3-state Potts model on the spinel cation lattice, with J₁, J₂, J₃, J₄ and J₅′

The infinite spinel cation lattice has sites (1,1,−3), (3,−1,−1) of type A and (0,0,0), (2,2,0), (2,0,2), (0,2,2) of type B, repeated with periods (4,4,0), (4,0,4) and (0,4,4), with metric R² = x² + y² + z². Each site has one of 3 colours s, and H = Σ J δ(sᵢ, sⱼ), counting each pair once, with couplings labelled by symmetry class.

class | R² | example | pairs per site
1 | 8 | (0,0,0) to (2,2,0), B–B | 2
2 | 11 | (−3,1,1) to (0,0,0), A–B | 4
3 | 12 | (−1,3,−1) to (−3,1,1), A–A | 2/3
4 | 24 | (0,0,0) to (4,−2,2), B–B | 4
5′ | 27 | (3,3,3) to (0,0,0), A–B, Δz = ±3 | 4/3

Bound the ground-state energy per site, E₀, for (J₁, J₂, J₃, J₄, J₅′) = (8, 1, 2, 1, 3), (8, −6, 3, −1, −2), (−5, −4, −4, 4, 3) and (4, −1, 4, 3, −3).

With spatial averages P = ⟨δ(sᵢ, sⱼ)⟩, the energy per site is E = 2J₁P₁ + 4J₂P₂ + (2/3)J₃P₃ + 4J₄P₄ + (4/3)J₅′P₅′. An inequality that holds in every state of a small cluster can be averaged over all the cluster's symmetry images. That makes it a linear constraint on these moments in any configuration, periodic or not. Below, a, b, c, … are the values on a cluster's sites, in order, and brackets give the classes of their pairs. Each step adds a constraint that the last optimum violates, and minimizes E again. The steps were picked from a wider search, with the final certificate known.

For (8, 1, 2, 1, 3), E = 16P₁ + 4P₂ + (4/3)P₃ + 4P₄ + 4P₅′. Term by term, E ≥ 0 at the moments (P₁, P₂, P₃, P₄, P₅′) = (0, 0, 0, 0, 0).
On the regular tetrahedron a (0,0,0), b (2,2,0), c (2,0,2), d (0,2,2) [all pairs in class 1], unit weights give ⟨Σ N²⟩ = 4 + 12P₁ ≥ 4+1+1, or L₁ = −1 + 6P₁ ≥ 0. Here N is the total weight of the sites of one colour, and 3 integers with a given sum have the least Σ N² when as equal as possible. It was −1 at the last optimum; now linear programming gives E ≥ 8/3 at (1/6, 0, 0, 0, 0).
On the tetrahedron a (−1,3,−1), b (0,0,0), c (2,2,0), d (2,0,2) [bc, bd, cd in class 1; ab, ac in 2; ad in 5′], unit weights give ⟨Σ N²⟩ = 4 + 6P₁ + 4P₂ + 2P₅′ ≥ 4+1+1, or L₂ = −1 + 3P₁ + 2P₂ + P₅′ ≥ 0. It was −1/2; now E ≥ 11/3 at (1/6, 1/4, 0, 0, 0).
On the tetrahedron a (−2,−2,0), b (0,0,0), c (2,0,2), d (0,2,2) [ab, bc, bd, cd in 1; ac, ad in 4], unit weights give ⟨Σ N²⟩ = 4 + 8P₁ + 4P₄ ≥ 4+1+1, or L₃ = −1 + 4P₁ + 2P₄ ≥ 0. It was −1/3; now E ≥ 13/3 at (1/6, 1/4, 0, 1/6, 0).
On a (3,−1,−1), b (0,0,0), c (2,2,0), d (2,0,2), e (0,2,2) [bc, bd, be, cd, ce, de in 1; ab, ac, ad in 2; ae in 5′], unit weights give ⟨Σ N²⟩ = 5 + 12P₁ + 6P₂ + 2P₅′ ≥ 4+4+1, or L₄ = −2 + 6P₁ + 3P₂ + P₅′ ≥ 0. It was −1/4; now E ≥ 14/3 at (1/6, 1/3, 0, 1/6, 0).
The certificate is E − 14/3 = 2L₃ + (4/3)L₄ + (4/3)P₃ + (8/3)P₅′, in which no term is negative. From above, a search of periodic cells suggests colour 1 where 6x + z ≡ 0, 1, 7, 13, 14, 18, 19, 20 mod 24; colour 2 for 2, 3, 4, 8, 9, 15, 21, 22; otherwise colour 3 (36-site cell). Per cell 12 of 72, 48 of 144, 0 of 24, 24 of 144 and 0 of 48 pairs are alike, which matches the optimum, so E₀ = 14/3.
Relative to the ordering energy (a uniformly random configuration’s energy minus this one’s), 88/9 − 14/3 = 46/9, the gap went 91%, 39%, 20%, 6.5%, 0, and dropping one constraint reopens it to 13% (L₃) or 6.5% (L₄). For general couplings the multipliers are (J₁ − 4J₂ − 4J₄)/3 on L₁, 2J₄ on L₃, 4J₂/3 on L₄, 2J₃/3 on P₃ and (4J₅′ − 4J₂)/3 on P₅′. Varying J₄ alone, the proof holds for 0 ≤ J₄ ≤ 1.

For (8, −6, 3, −1, −2), E = 16P₁ − 24P₂ + 2P₃ − 4P₄ − (8/3)P₅′. With L₁ to L₄, E ≥ −28 at (1/6, 1, 0, 1, 1).
On (0,0,0), (−3,1,1), (0,2,2) [ac in 1; ab, bc in 2], weights 1, −1, 1 give ⟨Σ N²⟩ = 3 + 2P₁ − 4P₂ ≥ 1, or L₅ = 1 + P₁ − 2P₂ ≥ 0. It was −5/6; now E ≥ −18 at (1/6, 7/12, 0, 1, 1).
On (0,0,0), (2,2,0), (4,−2,2) [ab in 1; ac, bc in 4], weights 1, 1, −1 give ⟨Σ N²⟩ = 3 + 2P₁ − 4P₄ ≥ 1, or L₆ = 1 + P₁ − 2P₄ ≥ 0. It was −5/6; now E ≥ −49/3 at (1/6, 7/12, 0, 7/12, 1).
On (0,0,0), (2,2,0), (−1,−1,3) [ab in 1; ac in 2; bc in 5′], weights 1, 1, −1 give ⟨Σ N²⟩ = 3 + 2P₁ − 2P₂ − 2P₅′ ≥ 1, or L₇ = 1 + P₁ − P₂ − P₅′ ≥ 0. It was −5/12; now E ≥ −137/9 at (1/6, 7/12, 0, 7/12, 7/12).
On the tetrahedron a (3,−1,−1), b (0,0,0), c (2,2,0), d (2,0,2) [bc, bd, cd in 1; ab, ac, ad in 2], weights −1, 1, 1, 1 give ⟨Σ N²⟩ = 4 + 6P₁ − 6P₂ ≥ 1+1, or L₈ = 1 + 3P₁ − 3P₂ ≥ 0. It was −1/4; now E ≥ −136/9 at (1/3, 2/3, 0, 2/3, 2/3).
On (−1,3,−1), (0,0,0), (−3,1,1) [ab, bc in 2; ac in 3], weights 1, −1, 1 give ⟨Σ N²⟩ = 3 − 4P₂ + 2P₃ ≥ 1, or L₉ = 1 − 2P₂ + P₃ ≥ 0. It was −1/3; now E ≥ −130/9 at (1/3, 2/3, 1/3, 2/3, 2/3).
On a (−2,−2,0), b (0,0,0), c (−3,1,1), d (0,2,2), e (−1,−1,3) [ab, bd in 1; ac, ae, bc, be, cd, de in 2; ce in 3; ad in 4], weights 1, 1, −1, 1, −1 give ⟨Σ N²⟩ = 5 + 4P₁ − 12P₂ + 2P₃ + 2P₄ ≥ 1, or L₁₀ = 2 + 2P₁ − 6P₂ + P₃ + P₄ ≥ 0. It was −1/3; now E ≥ −124/9 at (1/3, 2/3, 2/3, 2/3, 2/3).
On the sites of L₄, weights −2, 1, 1, 1, 1 give ⟨Σ N²⟩ = 8 + 12P₁ − 12P₂ − 4P₅′ ≥ 1+1, or L₁₁ = 3 + 6P₁ − 6P₂ − 2P₅′ ≥ 0. It was −1/3; now E ≥ −27/2 at (1/2, 3/4, 3/4, 3/4, 3/4).
On a (3,−1,−1), b (0,0,0), c (2,2,0), d (1,−3,1), e (2,0,2) [bc, be, ce in 1; ab, ac, ae, bd, de in 2; ad in 3; cd in a further class 5, with R² = 27], weights −1, 1, 1, −1, 1 give ⟨Σ N²⟩ = 5 + 6P₁ − 10P₂ + 2P₃ − 2P₅ ≥ 1, or 2 + 3P₁ − 5P₂ + P₃ − P₅ ≥ 0. On a (2,4,−2), b (3,−1,−1), c (0,0,0), d (5,1,1), e (0,2,2) [ce in 1; bc in 2; bd in 3; ac, ae in 4; ab, cd, de in 5; ad, be in 5′], weights −1, −1, 1, 1, 1 give ⟨Σ N²⟩ = 5 + 2P₁ − 2P₂ − 2P₃ − 4P₄ − 4P₅′ + 6P₅ ≥ 1, or 2 + P₁ − P₂ − P₃ − 2P₄ − 2P₅′ + 3P₅ ≥ 0. Adding these two with weights 3 and 1 cancels P₅ and leaves 8 + 10P₁ − 16P₂ + 2P₃ − 2P₄ − 2P₅′ ≥ 0, or L₁₂ = 4 + 5P₁ − 8P₂ + P₃ − P₄ − P₅′ ≥ 0. It was −1/4; now E ≥ −13 at (1/3, 2/3, 5/6, 2/3, 1/2).
The certificate is E + 13 = 3L₅ + L₆ + (1/3)L₁₁ + 2L₁₂. Take colour 1 at (2,4,−2), (0,0,0), (4,−2,2), (−2,2,4); otherwise colour 2, with periods (8,0,0), (0,8,0), (0,0,8) (24-site cell). Per cell 24 of 48, 72 of 96, 16 of 16, 72 of 96 and 24 of 32 pairs are alike, and the moments are (1/2, 3/4, 1, 3/4, 3/4), so E₀ = −13.
Relative to the ordering energy, −38/9 + 13 = 79/9, the gap went 171%, 57%, 38%, 25%, 24%, 16%, 8.9%, 5.7%, 0, and dropping one constraint reopens it to 2.0% (L₅), 6.3% (L₆), 1.3% (L₁₁) or 5.7% (L₁₂). The simpler choice of colour 1 everywhere has moments (1, 1, 1, 1, 1), so the certificate's nonzero term is L₁₁ = 1, and it lies (1/3)·1 = 1/3 above the lower bound.

For (−5, −4, −4, 4, 3), E = −10P₁ − 16P₂ − (8/3)P₃ + 16P₄ + 4P₅′. With L₁ to L₁₂, E ≥ −26 at (1, 5/6, 1, 0, 0).
On (0,0,0), (−3,1,1), (−2,4,2) [ab, bc in 2; ac in 4], weights 1, −1, 1 give ⟨Σ N²⟩ = 3 − 4P₂ + 2P₄ ≥ 1, or L₁₃ = 1 − 2P₂ + P₄ ≥ 0. It was −2/3; now E ≥ −62/3 at (1, 1/2, 1, 0, 0).
On (−2,−2,0), (0,0,0), (2,0,2) [ab, bc in 1; ac in 4], weights 1, −1, 1 give ⟨Σ N²⟩ = 3 − 4P₁ + 2P₄ ≥ 1, or L₁₄ = 1 − 2P₁ + P₄ ≥ 0. It was −1; now E ≥ −47/3 at (1/2, 1/2, 1, 0, 0).
On the tetrahedron a (−4,2,−2), b (0,0,0), c (−3,1,1), d (−2,4,2) [ac, bc, cd in 2; ab, ad, bd in 4], weights 1, 1, −1, 1 give ⟨Σ N²⟩ = 4 − 6P₂ + 6P₄ ≥ 1+1, or L₁₅ = 1 − 3P₂ + 3P₄ ≥ 0. It was −1/2; now E ≥ −44/3 at (2/3, 2/3, 1, 1/3, 0).
On a (−1,3,−1), b (−2,−2,0), c (0,0,0), d (−3,1,1), e (2,0,2) [bc, ce in 1; ac, bd, cd in 2; ad in 3; be in 4; ab, de in 5; ae in 5′], weights 1, 1, −1, −1, 1 give ⟨Σ N²⟩ = 5 − 4P₁ − 2P₂ − 2P₃ + 2P₄ + 2P₅′ ≥ 1, or L₁₆ = 2 − 2P₁ − P₂ − P₃ + P₄ + P₅′ ≥ 0. It was −2/3; now E ≥ −116/9 at (2/3, 2/3, 1/3, 1/3, 0).
On a (−4,2,−2), b (−1,3,−1), c (0,0,0), d (−3,1,1), e (−2,4,2) [ab, ad, bc, be, cd, de in 2; bd in 3; ac, ae, ce in 4], weights 1, −1, 1, −1, 1 give ⟨Σ N²⟩ = 5 − 12P₂ + 2P₃ + 6P₄ ≥ 1, or L₁₇ = 2 − 6P₂ + P₃ + 3P₄ ≥ 0. It was −2/3; now E ≥ −25/2 at (7/12, 1/2, 1/2, 1/6, 0).
On a (0,−2,−2), b (−2,0,−2), c (−1,3,−1), d (−2,−2,0), e (0,0,0), f (2,2,0), g (−3,1,1), k (2,0,2), l (0,2,2), with [ab] for δ(a, b), add these lines, whose means follow the arrows:
  [bd] + [fl] − ([ab] + [ad] + [fk] + [kl]) − 3([be] + [de] + [ef] + [el]) − 4([ae] + [ek]) → −22P₁
  −([bc] + [ce] + [eg] + [gl]) − 2([bg] + [cf] + [cl] + [dg]) → −12P₂
  3([bf] + [bl] + [dl]) + 2([af] + [ak] + [dk]) → 15P₄
  4([ag] + [ck]) → 8P₅′
Over 3⁹ states the least sum is −15, so L₁₈ = 15 − 22P₁ − 12P₂ + 15P₄ + 8P₅′ ≥ 0. It was −4/3; now E ≥ −37/3 at (11/18, 5/9, 2/3, 2/9, 2/9).
The certificate is E + 37/3 = (5/8)L₁₄ + (19/6)L₁₅ + 3L₁₆ + (1/3)L₁₇ + (1/8)L₁₈. Take colour 1 at (0,0,0), (2,2,0), (2,0,2), (0,2,2); colour 2 at (0,−2,−2), (2,4,−2), (2,−2,4), (0,4,4); otherwise colour 3, with periods (8,0,0), (0,8,0), (0,0,8) (24-site cell). Per cell 28 of 48, 48 of 96, 16 of 16, 16 of 96 and 16 of 32 pairs are alike, and the moments are (7/12, 1/2, 1, 1/6, 1/2), so −37/3 ≤ E₀ ≤ −71/6. The gap, (1/3)·(1/2) + (1/8)·(8/3) = 1/2, comes from L₁₇ = 1/2 and L₁₈ = 8/3. The search did not close it.
Relative to the ordering energy, −26/9 + 71/6 = 161/18, the gap went 158%, 99%, 43%, 32%, 12%, 7.5%, 5.6%, and dropping one constraint widens it to 9.2% (L₁₄), 20% (L₁₅), 18% (L₁₆), 6.8% (L₁₇) or 7.5% (L₁₈). The simpler choice of colour 1 where z ≡ 0, 1, 6, 11 mod 12; colour 2 for 2, 7, 8, 9; otherwise colour 3 (18-site cell) has moments (1/3, 1/3, 1/2, 0, 0), so the certificate's nonzero terms are L₁₄ = 1/3, L₁₆ = 1/2, L₁₇ = 1/2 and L₁₈ = 11/3, and it lies (5/8)·(1/3) + 3·(1/2) + (1/3)·(1/2) + (1/8)·(11/3) = 7/3 above the lower bound.

For (4, −1, 4, 3, −3), E = 8P₁ − 4P₂ + (8/3)P₃ + 12P₄ − 4P₅′. With L₁ to L₁₈, E ≥ −3 at (1/4, 1/3, 0, 0, 11/12).
On a (0,−2,−2), b (6,0,−2), c (4,2,−2), d (6,−2,0), e (0,0,0), f (2,2,0), g (4,−2,2) [ae, bc, bd, cf, dg, ef in 1; af, bf, bg, cd, ce, eg, fg in 4; ac, ag, cg, df in a further class 6′, with R² = 32; ab, ad, be, de in a further class 7, with R² = 40], weights −1, 2, 1, 1, 1, 1, 2 give ⟨Σ N²⟩ = 13 + 14P₁ + 22P₄ ≥ 9+4+4, or L₁₉ = −2 + 7P₁ + 11P₄ ≥ 0. It was −1/4; now E ≥ −20/7 at (2/7, 1/3, 0, 0, 20/21).
On the tetrahedron a (4,2,−2), b (6,−2,0), c (0,0,0), d (2,0,2) [cd in 1; ab, ac, ad, bd in 4; bc in 7], unit weights give ⟨Σ N²⟩ = 4 + 2P₁ + 8P₄ + 2P₇ ≥ 4+1+1, or −1 + P₁ + 4P₄ + P₇ ≥ 0. On the tetrahedron a (−2,−2,0), b (0,0,0), c (−6,2,0), d (0,2,2) [ab, bd in 1; ad in 4; ac in 6′; bc, cd in 7], weights 1, 1, −1, 1 give ⟨Σ N²⟩ = 4 + 4P₁ + 2P₄ − 2P₆′ − 4P₇ ≥ 1+1, or 1 + 2P₁ + P₄ − P₆′ − 2P₇ ≥ 0. On a (0,−2,−2), b (0,0,0), c (2,2,0), d (4,−2,2), e (2,0,2) [ab, bc, be, ce, de in 1; ac, ae, bd, cd in 4; ad in 6′], unit weights give ⟨Σ N²⟩ = 5 + 10P₁ + 8P₄ + 2P₆′ ≥ 4+4+1, or −2 + 5P₁ + 4P₄ + P₆′ ≥ 0. Adding these three with weights 2, 1 and 1 cancels P₆′ and P₇ and leaves L₂₀ = −3 + 9P₁ + 13P₄ ≥ 0. It was −3/7; now E ≥ −8/3 at (1/3, 1/3, 0, 0, 1).
The certificate is E + 8/3 = 4L₇ + (4/9)L₂₀ + (8/3)P₃ + (56/9)P₄. Take colour 1 where z ≡ 0 mod 3; colour 2 for 1; otherwise colour 3 (18-site cell). Per cell 12 of 36, 24 of 72, 0 of 12, 0 of 72 and 24 of 24 pairs are alike, which matches the optimum, so E₀ = −8/3.
Relative to the ordering energy, 44/9 + 8/3 = 68/9, the gap went 4.4%, 2.5%, 0, and dropping one constraint reopens it to 1.8% (L₇) or 2.5% (L₂₀). The simpler choice of colour 1 at (−2,−2,0), (−6,0,2), (2,0,2), (3,3,3); colour 2 at (0,0,0), (0,8,0), (1,5,1), (1,1,5); otherwise colour 3, with periods (4,0,4), (0,4,4), (4,4,−8) (12-site cell) has moments (1/6, 1/4, 0, 1/6, 3/8), so the certificate's nonzero terms are L₇ = 13/24, L₂₀ = 2/3 and P₄ = 1/6, and it lies 4·(13/24) + (4/9)·(2/3) + (56/9)·(1/6) = 7/2 above the lower bound.

The searches whose results were kept took 0.5 s.